A waveguide of width 3 with three bulges

x | 0 | 1 | 3 | 5 | 11 | 13 | 15 | 21 | 22 | 24
ceiling | 3 | 6 | 3 | 4 | 6 | 3 | 2 | 2 | 3 | 1
floor | 0 | 1 | 1 | 1 | 1 | −1 | −1 | −2 | −3 | −2

Two hard walls run straight between these heights, and level beyond them. Bound the eigenvalues λₙ of −∇² below the continuum.

Bounds are rounded outwards (lower ones down, upper ones up), and all levels with the potential V are rounded down. Gaps and percentages come from the printed numbers.

The continuum's edge is π²/9 = 1.096623. A cross-section of width w costs at least V = π²/w², so the lowest level of −f″ + Vf is a lower bound. Trial states f(x) times the local transverse ground state instead see W = V + (π²(a² + ab + b²)/3 + (a − b)²/4)/w², where a and b are the floor's and ceiling's slopes. So every level of −f″ + Wf is an upper bound (Born–Huang).

x | w | a, b | Ww²
0 to 1 | 3 to 5 | 1, 3 | 16π²/3 + 1 = 53.64
1 to 3 | 5 to 2 | 0, −3/2 | 7π²/4 + 9/16 = 17.83
3 to 5 | 2 to 3 | 0, 1/2 | 13π²/12 + 1/16 = 10.75
5 to 11 | 3 to 5 | 0, 1/3 | 28π²/27 + 1/36 = 10.26
11 to 13 | 5 to 4 | −1, −3/2 | 31π²/12 + 1/16 = 25.56
13 to 15 | 4 to 3 | 0, −1/2 | 13π²/12 + 1/16 = 10.75
15 to 21 | 3 to 4 | −1/6, 0 | 109π²/108 + 1/144 = 9.968
21 to 22 | 4 to 6 | −1, 1 | 4π²/3 + 1 = 14.16
22 to 24 | 6 to 3 | 1/2, −1 | 5π²/4 + 9/16 = 12.90

At the energy edge − κ², the solution that decays on the left starts with f′/f = κ. By Sturm, a level lies lower exactly if f has a node or ends with f′/f < −κ. In unit steps, integrate with each step's least V at κ = 0.74, and with its largest W at κ = 0.53. The integration carries unrounded values.

to x | w there | least V | f′/f | largest W | f′/f
1 | 5 | 0.395 | 0.324 | 5.960 | 2.238
2 | 7/2 | 0.395 | 0.120 | 1.456 | 0.969
3 | 2 | 0.806 | 0.321 | 4.459 | 1.881
4 | 5/2 | 1.579 | 0.885 | 2.689 | 1.397
5 | 3 | 1.097 | 0.771 | 1.721 | 1.007
6 | 10/3 | 0.888 | 0.635 | 1.140 | 0.681
7 | 11/3 | 0.734 | 0.506 | 0.924 | 0.474
8 | 4 | 0.617 | 0.383 | 0.763 | 0.284
9 | 13/3 | 0.526 | 0.259 | 0.641 | 0.076
10 | 14/3 | 0.453 | 0.126 | 0.547 | −0.204
11 | 5 | 0.395 | −0.032 | 0.471 | −0.772
12 | 9/2 | 0.395 | −0.201 | 1.262 | −1.175
13 | 4 | 0.487 | −0.333 | 1.597 | −9.4
14 | 7/2 | 0.617 | −0.395 | 0.878 | node
15 | 3 | 0.806 | −0.249 | 1.195 | –
16 | 19/6 | 0.984 | 0.169 | 1.108 | –
17 | 10/3 | 0.888 | 0.412 | 0.994 | –
18 | 7/2 | 0.806 | 0.470 | 0.897 | –
19 | 11/3 | 0.734 | 0.447 | 0.814 | –
20 | 23/6 | 0.672 | 0.395 | 0.741 | –
21 | 4 | 0.617 | 0.333 | 0.678 | –
22 | 6 | 0.274 | 0.022 | 0.885 | –
23 | 9/2 | 0.274 | −0.275 | 0.637 | –
24 | 3 | 0.487 | −0.470 | 1.433 | –

The first ends above −0.74 with no node, so no level is below 0.5490. The second has a node, so λ₁ ≤ 0.8158. These and finer steps give these levels, where with V only the first is a bound:

step | levels with V | with W
1 | 0.5550, 0.5745, 0.8058, 0.8484, 0.9666 | 0.8075, 0.8824
1/4 | 0.5862, 0.6359, 0.8917, 0.9410, 1.0088 | 0.7601, 0.7844, 1.0515
1/32 | 0.5963, 0.6583, 0.9083, 0.9840, 1.0227 | 0.7475, 0.7563, 1.0308

Cutting off a lead 1.5 widths down with a Robin wall of coefficient κ leaves a tail that costs at least its threshold minus κ². So λₙ is at least the smaller of that and the cut region's n-th level, which finite elements bound by Lehmann–Goerisch. The same functions, with tails that decay at the rate κ, give upper bounds. Binding is the edge minus the upper bound.

n | κ | lower | upper | binding/edge | gap/binding
1 | 0.6196 | 0.712553 | 0.712555 | 35.0% | 0.00052%
2 | 0.6173 | 0.715459 | 0.715462 | 34.8% | 0.00079%
3 | 0.3057 | 1.00310 | 1.00312 | 8.53% | 0.021%

Neumann cuts at x = 0 and 24 leave level 4 at or above 1.110, so exactly three levels lie below the edge. Of the binding energies of the first three, in steps of 1/32, V gives 130%, 115% and 201%, and W gives 91%, 89% and 70%. The stepped V also has two spurious levels.